From D towards DQG, one inequality at a time: trisilane (H₃SiSiH₂SiH₃) with Si1–H1 at 2.5 Å, (6e, 6o)

The model geometry is C2v, with these bond lengths in Å: Si1–Si2, Si2–Si3 2.31; Si1–H1, Si1–H2, Si3–H7, Si3–H8 1.47; Si1–H3, Si3–H6 1.46; Si2–H4, Si2–H5 1.47. Angles: Si3–Si2–Si1 116°, H4–Si2–Si1 109°, H3–Si1–Si2 114°, H1–Si1–Si2 112°. Dihedrals: H1–Si1–Si2–Si3 −59°, Si3–Si2–Si1–H3 180°, H4–Si2–Si1–H3 about −57°. From there Si1–H1 is set to 2.5 Å, the pieces moving rigidly. H is the Coulomb Hamiltonian of 6 electrons in the 6 natural orbitals of a singlet CASSCF/6-31G solution, with 22 inner orbitals kept full. This finite model is defined by its integrals in double precision, and its lower bounds say nothing about the continuum.

Orbitals (main atomic weights):
1: σ(Si2–Si3); Si2/Si3 3p 64%, Si2 3s 17%
2: σ(Si2–H4); H4 1s 45%, Si2 3p 44%
3: σ(Si1–H1); H1 1s 53%, Si1 3p 39%
4: σ*(Si1–H1); H1 1s 46%, Si1 3p 43%
5: σ*(Si2–H4); H4 1s 44%, Si2 3p 31%
6: σ*(Si2–Si3); Si2 3p 38%, Si3 3p 29%, Si3 3s 16%

The determinant Φ with occupations |222000⟩ lies at −871.1428 hartree. E is H's lowest singlet eigenvalue, in millihartree (mEh) from there, and −E will be called the correlation energy. Starting from the D lower bound, how much does each short violated inequality of type Q or G buy?

Energy bounds are rounded outwards (lower ones down, upper ones up). The gaps and percentages that follow come from the printed numbers.

⟨H⟩ is linear in the one- and two-electron density matrices (the moments), so its minimum under conditions that every state obeys is a lower bound, here certified in interval arithmetic. The minimizing moments are called the optimum. With annihilators a, occupations n = a†a and their total N, ⟨B†B⟩ ≥ 0 for any linear combination B of monomials aa (D), a†a† (Q) or a†a (G). The moments are spin-invariant, and obey the sum rules ⟨X(N − 6)⟩ = ⟨XS_z⟩ = 0 for X = 1 or a†a.

Full CI (175 singlet functions) gives a state Ψ with the leading weights |222000⟩ 0.882, |220200⟩ 0.098, |202020⟩ 0.0075, |022002⟩ 0.0038, |112002⟩ 0.0022, |112020⟩ 0.0015 and occupations 1.984, 1.976, 1.800, 0.200, 0.023, 0.017. Ψ proves E ≤ −70.656 and is numerically exact, so a lower bound's gap to that is its own slack. D gives E ≥ −1376.9, a gap of 1849% of the correlation energy, and DQG gives E ≥ −71.529 (1.2%, in 0.2 s). Each step below finds a few monomials that expose a violation in the last optimum, imposes the condition on all their combinations (a small block of its matrix), and minimizes again. Progress is given as a share of the way from D to DQG. Moments are uncertified, and those of the D optimum include the occupations 1.481, 1.495, 2.508, 0.491, 0.002, 0.023.

Step 1. The optimum violates G on orbitals 1 [σ(Si2–Si3)], 2 [σ(Si2–H4)] and 3 [σ(Si1–H1)]. Take B₁ = a†₁↑a₃↓ and B₂ = a†₂↑a₃↓.
rounded mean of | Ψ | D
B₁†B₁ = (1−n₁↑)n₃↓ = n₃↓ − n₁↑n₃↓ | 0.007 | −0.599
B₂†B₂ = (1−n₂↑)n₃↓ = n₃↓ − n₂↑n₃↓ | 0.011 | −0.625
B₁†B₂ = −n₃↓a†₂↑a₁↑ | 0.000 | −1.867
The last column's −0.625 for B₂ is already impossible, and the cross term makes it worse. For B = B₁ + B₂, ⟨B†B⟩ = −0.599 − 0.625 − 2×1.867 = −4.958, against 0.018 in Ψ. Then E ≥ −882.2, up by 494.7, and 38% of the way.

Step 2. The optimum violates Q on orbital 3 [σ(Si1–H1)]. For B = a†₃↑a†₃↓, B†B = (1−n₃↑)(1−n₃↓) = 1 − n₃↑ − n₃↓ + n₃↑n₃↓ has the mean 0.100 in Ψ, but −0.568 in that optimum. Then E ≥ −872.1, up by 10.1, and 39% of the way.

Step 3. The optimum violates Q on orbitals 1 [σ(Si2–Si3)] and 2 [σ(Si2–H4)]. Take B₁ = a†₁↑a†₂↓ and B₂ = a†₂↑a†₂↓.
rounded mean of | Ψ | after step 2
B₁†B₁ = (1−n₁↑)(1−n₂↓) = 1 − n₁↑ − n₂↓ + n₁↑n₂↓ | 0.002 | −0.055
B₂†B₂ = (1−n₂↑)(1−n₂↓) = 1 − n₂↑ − n₂↓ + n₂↑n₂↓ | 0.010 | −0.198
B₁†B₂ = −(1 − n₂↓)a†₂↑a₁↑ | 0.002 | −0.563
The last column's −0.198 for B₂ is already impossible, and the cross term makes it worse. For B = B₁ + B₂, ⟨B†B⟩ = −0.055 − 0.198 − 2×0.563 = −1.379, against 0.016 in Ψ. Then E ≥ −747.0, up by 125.1, and 48% of the way.

Step 4. The optimum violates G on orbitals 1 [σ(Si2–Si3)] and 4 [σ*(Si1–H1)]. For B = a†₁↑a₄↓, B†B = (1−n₁↑)n₄↓ = n₄↓ − n₁↑n₄↓ has the mean 0.001 in Ψ, but −1.210 in that optimum. Then E ≥ −612.2, up by 134.8, and 59% of the way.

Step 5. The optimum violates G on orbitals 1 [σ(Si2–Si3)] and 2 [σ(Si2–H4)]. Take B₁ = a†₁↑a₂↑ and B₂ = a†₂↓a₁↓.
rounded mean of | Ψ | after step 4
B₁†B₁ = (1−n₁↑)n₂↑ = n₂↑ − n₁↑n₂↑ | 0.008 | 0.004
B₂†B₂ = n₁↓(1−n₂↓) = n₁↓ − n₁↓n₂↓ | 0.012 | −0.120
B₁†B₂ = a†₂↑a₁↑a†₂↓a₁↓ = a†₂↑a†₂↓a₁↓a₁↑ | 0.003 | −0.621
The last column's −0.120 for B₂ is already impossible, and the cross term makes it worse. For B = B₁ + B₂, ⟨B†B⟩ = 0.004 − 0.120 − 2×0.621 = −1.358, against 0.026 in Ψ. Then E ≥ −596.9, up by 15.3, and 60% of the way.

Step 6. The optimum violates G on orbitals 1 [σ(Si2–Si3)], 3 [σ(Si1–H1)] and 4 [σ*(Si1–H1)]. Take B₁ = a†₃↑a₁↓ and B₂ = a†₄↑a₁↓.
rounded mean of | Ψ | after step 5
B₁†B₁ = n₁↓(1−n₃↑) = n₁↓ − n₁↓n₃↑ | 0.099 | 0.094
B₂†B₂ = n₁↓(1−n₄↑) = n₁↓ − n₁↓n₄↑ | 0.893 | −0.084
B₁†B₂ = −n₁↓a†₄↑a₃↑ | 0.000 | 0.608
The last column's −0.084 for B₂ is already impossible, and the cross term makes it worse. For B = B₁ − B₂, ⟨B†B⟩ = 0.094 − 0.084 − 2×0.608 = −1.206, against 0.992 in Ψ. Then E ≥ −532.8, up by 64.1, and 65% of the way.

Step 7. The optimum violates Q on orbitals 1 [σ(Si2–Si3)] and 2 [σ(Si2–H4)]. Take B₁ = a†₁↑a†₂↓ and B₂ = a†₁↑a†₁↓.
rounded mean of | Ψ | after step 6
B₁†B₁ = (1−n₁↑)(1−n₂↓) = 1 − n₁↑ − n₂↓ + n₁↑n₂↓ | 0.002 | 0.000
B₂†B₂ = (1−n₁↑)(1−n₁↓) = 1 − n₁↑ − n₁↓ + n₁↑n₁↓ | 0.006 | −0.026
B₁†B₂ = −(1 − n₁↑)a†₁↓a₂↓ | −0.002 | 0.422
The last column's −0.026 for B₂ is already impossible, and the cross term makes it worse. For B = B₁ − B₂, ⟨B†B⟩ = 0.000 − 0.026 − 2×0.422 = −0.870, against 0.012 in Ψ. Then E ≥ −496.2, up by 36.6, and 67% of the way.

Step 8. The optimum violates Q on orbitals 3 [σ(Si1–H1)] and 4 [σ*(Si1–H1)]. Take B₁ = a†₃↑a†₃↓ and B₂ = a†₃↑a†₄↓.
rounded mean of | Ψ | after step 7
B₁†B₁ = (1−n₃↑)(1−n₃↓) = 1 − n₃↑ − n₃↓ + n₃↑n₃↓ | 0.100 | 0.000
B₂†B₂ = (1−n₃↑)(1−n₄↓) = 1 − n₃↑ − n₄↓ + n₃↑n₄↓ | 0.000 | −0.090
B₁†B₂ = −(1 − n₃↑)a†₄↓a₃↓ | 0.000 | 0.401
The last column's −0.090 for B₂ is already impossible, and the cross term makes it worse. For B = B₁ − B₂, ⟨B†B⟩ = 0.000 − 0.090 − 2×0.401 = −0.892, against 0.100 in Ψ. Then E ≥ −382.2, up by 114.0, and 76% of the way.

Step 9. The optimum violates Q on orbitals 1 [σ(Si2–Si3)], 2 [σ(Si2–H4)] and 3 [σ(Si1–H1)]. Take B₁ = a†₁↑a†₃↓ and B₂ = a†₂↑a†₂↓.
rounded mean of | Ψ | after step 8
B₁†B₁ = (1−n₁↑)(1−n₃↓) = 1 − n₁↑ − n₃↓ + n₁↑n₃↓ | 0.001 | 0.075
B₂†B₂ = (1−n₂↑)(1−n₂↓) = 1 − n₂↑ − n₂↓ + n₂↑n₂↓ | 0.010 | 0.000
B₁†B₂ = a₃↓a₁↑a†₂↑a†₂↓ = a†₂↑a†₂↓a₃↓a₁↑ | 0.000 | 0.504
In the last column B₂ has a mean square of about zero, which by Cauchy–Schwarz leaves no room for such a cross term. For B = B₁ − B₂, ⟨B†B⟩ = 0.075 + 0.000 − 2×0.504 = −0.933, against 0.011 in Ψ. Then E ≥ −380.4, up by 1.8, and 76% of the way.

Step 10. The optimum violates Q on orbitals 1 [σ(Si2–Si3)], 2 [σ(Si2–H4)] and 5 [σ*(Si2–H4)]. Take B₁ = a†₁↑a†₅↑ and B₂ = a†₂↑a†₅↑.
rounded mean of | Ψ | after step 9
B₁†B₁ = (1−n₁↑)(1−n₅↑) = 1 − n₁↑ − n₅↑ + n₁↑n₅↑ | 0.006 | 0.041
B₂†B₂ = (1−n₂↑)(1−n₅↑) = 1 − n₂↑ − n₅↑ + n₂↑n₅↑ | 0.002 | −0.029
B₁†B₂ = −(1 − n₅↑)a†₂↑a₁↑ | −0.003 | −0.365
The last column's −0.029 for B₂ is already impossible, and the cross term makes it worse. For B = B₁ + B₂, ⟨B†B⟩ = 0.041 − 0.029 − 2×0.365 = −0.718, against 0.002 in Ψ. Then E ≥ −341.9, up by 38.5, and 79% of the way.

Some later steps, taken in the same way:
step | type | the block's lowest eigenvalue | E ≥ | of the way | gap over −E
15 | Q | −0.31 | −334.7 | 80% | 374%
20 | Q | −0.23 | −302.5 | 82% | 328%
30 | G | −0.22 | −245.3 | 87% | 247%
40 | G | −0.094 | −196.1 | 90% | 178%

At step 10, withdrawing the block of step 1, 2, 3, 4, 5, 6, 7, 8, 9 or 10 would cost 6.2, under 0.1, 134.5, 5.5, 139.3, under 0.1, 52.2, 144.5, 0.4 or 38.5 mEh. After step 40, the whole matrices still have an eigenvalue of −0.36 in Q and −0.71 in G.